Checking a proposed bound for the Ising model in a tilted field on a square

Each site has a spin ½ with Pauli matrices X, Y, Z, and a string is a product of these. A bound on the lowest eigenvalue E₀ is claimed by adding the numbered lines. Is the proof sound, and is the claim true?
  (a) H = 3Z₁Z₂ + 3Z₁Z₄ + 3Z₂Z₃ + 3Z₃Z₄ − X₁ − X₂ − X₃ − X₄ − 2Z₁ − 2Z₂ − 2Z₃ − 2Z₄
    (1) 3Z₃Z₄ − 2Z₃ − 2Z₄ ≥ −3, as the strings commute, and their product keeps the three terms from all being negative
    (2) 3Z₁Z₂ − 2Z₁ − 2Z₂ ≥ −3, as one term is frustrated
    (3) −X₁ ≥ −1
    (4) −X₂ ≥ −1
    (5) −X₃ + 3Z₂Z₃ ≥ −√10, as these anticommute
    (6) −X₄ + 3Z₁Z₄ ≥ −√10, as these anticommute
    Claim: E₀ ≥ −8 − 2√10
  (b) H = Z₁Z₂ + Z₁Z₄ + Z₂Z₃ + Z₃Z₄ − X₁ − 5X₂ − X₃ − 5X₄ − Z₁ − 2Z₂ − Z₃ − 2Z₄
    (1) Z₃Z₄ − Z₃ − 2Z₄ ≥ −2, as one term is frustrated
    (2) Z₁Z₂ − Z₁ − 2Z₂ ≥ −2, as one term is frustrated
    (3) −X₁ ≥ −1
    (4) −5X₂ + Z₂Z₃ ≥ −5, as when one string is ±1 the rest have mean 0
    (5) −X₃ ≥ −1
    (6) −5X₄ + Z₁Z₄ ≥ −√26, as these anticommute
    Claim: E₀ ≥ −11 − √26
  (c) H = −2Z₁Z₂ − 2Z₁Z₄ − 2Z₂Z₃ − 2Z₃Z₄ − X₁ − X₂ − X₃ − X₄ − 2Z₁ − 2Z₂ − 2Z₃ − 2Z₄
    (1) −X₁ − 2Z₁ − 2Z₁Z₂ ≥ −3, as these anticommute
    (2) −X₂ − 2Z₂ ≥ −√5, as these anticommute
    (3) −X₃ − 2Z₃ ≥ −√5, as these anticommute
    (4) −2Z₂Z₃ ≥ −2
    (5) −X₄ − 2Z₄ ≥ −√5, as these anticommute
    (6) −2Z₁Z₄ ≥ −2
    (7) −2Z₃Z₄ ≥ −2
    Claim: E₀ ≥ −9 − 3√5

Proved bounds are rounded outwards (lower ones down, upper ones up). Percentages come from the rounded numbers as printed.

(a) Line by line:
(1) (Z₃Z₄)(−Z₃) = −Z₄, so when the first two terms are negative the third is positive. The cheapest term to give up leaves −3.
(2) (Z₁Z₂)(−Z₁) = −Z₂, so when the first two terms are negative the third is positive. The cheapest term to give up leaves −3.
(3) (−X₁)² = 1, so the minimum is −1.
(4) (−X₂)² = 1, so the minimum is −1.
(5) (−X₃ + 3Z₂Z₃)² = 10, so the minimum is −√10.
(6) (−X₄ + 3Z₁Z₄)² = 10, so the minimum is −√10.
The left sides add up to H. So the proof is sound, and E₀ ≥ −8 − 2√10 ≥ −14.3246.

For an upper bound, take these blocks side by side (unnormalized, with Z = 1 on ↑):
  |↑↑⟩ + 7|↓↑⟩ on sites 1 and 2, with ⟨X₁⟩ = 7/25, ⟨Z₁⟩ = ⟨Z₁Z₂⟩ = −24/25, ⟨X₂⟩ = 0, ⟨Z₂⟩ = 1
  |↑↑⟩ + 7|↓↑⟩ on sites 3 and 4, with ⟨X₃⟩ = 7/25, ⟨Z₃⟩ = ⟨Z₃Z₄⟩ = −24/25, ⟨X₄⟩ = 0, ⟨Z₄⟩ = 1
A term's mean is the product of its parts' means in the blocks. This gives ⟨H⟩ = 3·(−24/25) + 3·(−24/25) + 3·(−24/25) + 3·(−24/25) − 7/25 − 7/25 − 2·(−24/25) − 2 − 2·(−24/25) − 2 = −12.24.

Hence −14.3246 ≤ E₀ ≤ −12.24, a gap of 17% of the trial energy's depth below the spectrum's mean (at 0). Numerically (uncertified) E₀ ≈ −12.3917, so the lower bound has 93% of the slack.

(b) Line by line:
(1) (Z₃Z₄)(−Z₃) = −Z₄, so when the first two terms are negative the third is positive. The cheapest term to give up leaves −2.
(2) (Z₁Z₂)(−Z₁) = −Z₂, so when the first two terms are negative the third is positive. The cheapest term to give up leaves −2.
(3) (−X₁)² = 1, so the minimum is −1.
(4) (−5X₂ + Z₂Z₃)² = 26, so the minimum is −√26, not −5. It is reached where no one string is ±1.
(5) (−X₃)² = 1, so the minimum is −1.
(6) (−5X₄ + Z₁Z₄)² = 26, so the minimum is −√26.
The left sides add up to H. With line (4) corrected, the argument proves only E₀ ≥ −2 − 2 − 1 − √26 − 1 − √26 = −6 − 2√26 ≥ −16.1981, against the claimed −11 − √26 ≈ −16.0990.

For an upper bound, take these blocks side by side:
  4|↑↑↑⟩ + 4|↑↑↓⟩ + 3|↑↓↑⟩ + 2|↑↓↓⟩ + 3|↓↑↑⟩ + 2|↓↑↓⟩ + 2|↓↓↑⟩ + |↓↓↓⟩ on sites 1, 3 and 4, with ⟨X₁⟩ = ⟨X₃⟩ = 8/9, ⟨Z₁⟩ = ⟨Z₃⟩ = 3/7, ⟨X₄⟩ = 20/21, ⟨Z₄⟩ = 13/63, ⟨Z₁Z₄⟩ = ⟨Z₃Z₄⟩ = −1/21
  5|↑⟩ + 4|↓⟩ on site 2, with ⟨X₂⟩ = 40/41, ⟨Z₂⟩ = 9/41
This gives ⟨H⟩ = (3/7)·(9/41) − 1/21 + (9/41)·(3/7) − 1/21 − 8/9 − 5·(40/41) − 8/9 − 5·(20/21) − 3/7 − 2·(9/41) − 3/7 − 2·(13/63) ≤ −13.0336. That does not contradict the claim.

On any set of mutually anticommuting strings P, Σ⟨P⟩² ≤ 1, because the operator Σ⟨P⟩P has the mean Σ⟨P⟩² and squares to that same number. These inequalities can be added with weights. The weighted sets
  1 × {X₁, Z₁}
  2 × {X₂, Z₂}
  1 × {Z₁Z₂, X₂}
  1 × {X₃, Z₃}
  1 × {Z₂Z₃, X₂}
  2 × {X₄, Z₄}
  1 × {Z₁Z₄, X₄}
  1 × {Z₃Z₄, X₄}
add up to ⟨Z₁Z₂⟩² + ⟨Z₁Z₄⟩² + ⟨Z₂Z₃⟩² + ⟨Z₃Z₄⟩² + ⟨X₁⟩² + 4⟨X₂⟩² + ⟨X₃⟩² + 4⟨X₄⟩² + ⟨Z₁⟩² + 2⟨Z₂⟩² + ⟨Z₃⟩² + 2⟨Z₄⟩² ≤ 10. By Cauchy–Schwarz, with each squared coupling divided by its coefficient in that sum,
  ⟨H⟩² ≤ 10·(1 + 1 + 1 + 1 + 1 + 25/4 + 1 + 25/4 + 1 + 4/2 + 1 + 4/2) = 245,
so E₀ ≥ −7√5 ≥ −15.6525. The claim is true, though its proof was not sound.

Hence −15.6525 ≤ E₀ ≤ −13.0336, a gap of 20% of the trial energy's depth below the spectrum's mean (at 0). Numerically E₀ ≈ −13.1784, so the lower bound has 94% of the slack.

(c) Line by line:
(1) Z₁ and Z₁Z₂ commute, and leave the cross term 2(−2Z₁)(−2Z₁Z₂) = 8Z₂. The square is 9 + 8Z₂, so the minimum is −√17, not −3.
(2) (−X₂ − 2Z₂)² = 5, so the minimum is −√5.
(3) (−X₃ − 2Z₃)² = 5, so the minimum is −√5.
(4) (−2Z₂Z₃)² = 4, so the minimum is −2.
(5) (−X₄ − 2Z₄)² = 5, so the minimum is −√5.
(6) (−2Z₁Z₄)² = 4, so the minimum is −2.
(7) (−2Z₃Z₄)² = 4, so the minimum is −2.
The left sides add up to H. With line (1) corrected, the argument proves only E₀ ≥ −√17 − √5 − √5 − 2 − √5 − 2 − 2 = −6 − 3√5 − √17 ≥ −16.8314, against the claimed −9 − 3√5 ≈ −15.7082.

For an upper bound, take these blocks side by side:
  7|↑↑⟩ + |↑↓⟩ + |↓↑⟩ on sites 1 and 2, with ⟨X₁⟩ = ⟨X₂⟩ = 14/51, ⟨Z₁⟩ = ⟨Z₂⟩ = 49/51, ⟨Z₁Z₂⟩ = 47/51
  7|↑↑⟩ + |↑↓⟩ + |↓↑⟩ on sites 3 and 4, with ⟨X₃⟩ = ⟨X₄⟩ = 14/51, ⟨Z₃⟩ = ⟨Z₄⟩ = 49/51, ⟨Z₃Z₄⟩ = 47/51
This gives ⟨H⟩ = −2·(47/51) − 2·(49/51)·(49/51) − 2·(49/51)·(49/51) − 2·(47/51) − 14/51 − 14/51 − 14/51 − 14/51 − 2·(49/51) − 2·(49/51) − 2·(49/51) − 2·(49/51) ≤ −16.1630. That is below the claimed bound, so the claim is false.

Hence −16.8314 ≤ E₀ ≤ −16.1630, a gap of 4.1% of the trial energy's depth below the spectrum's mean (at 0). Numerically E₀ ≈ −16.3333, so the lower bound has 75% of the slack.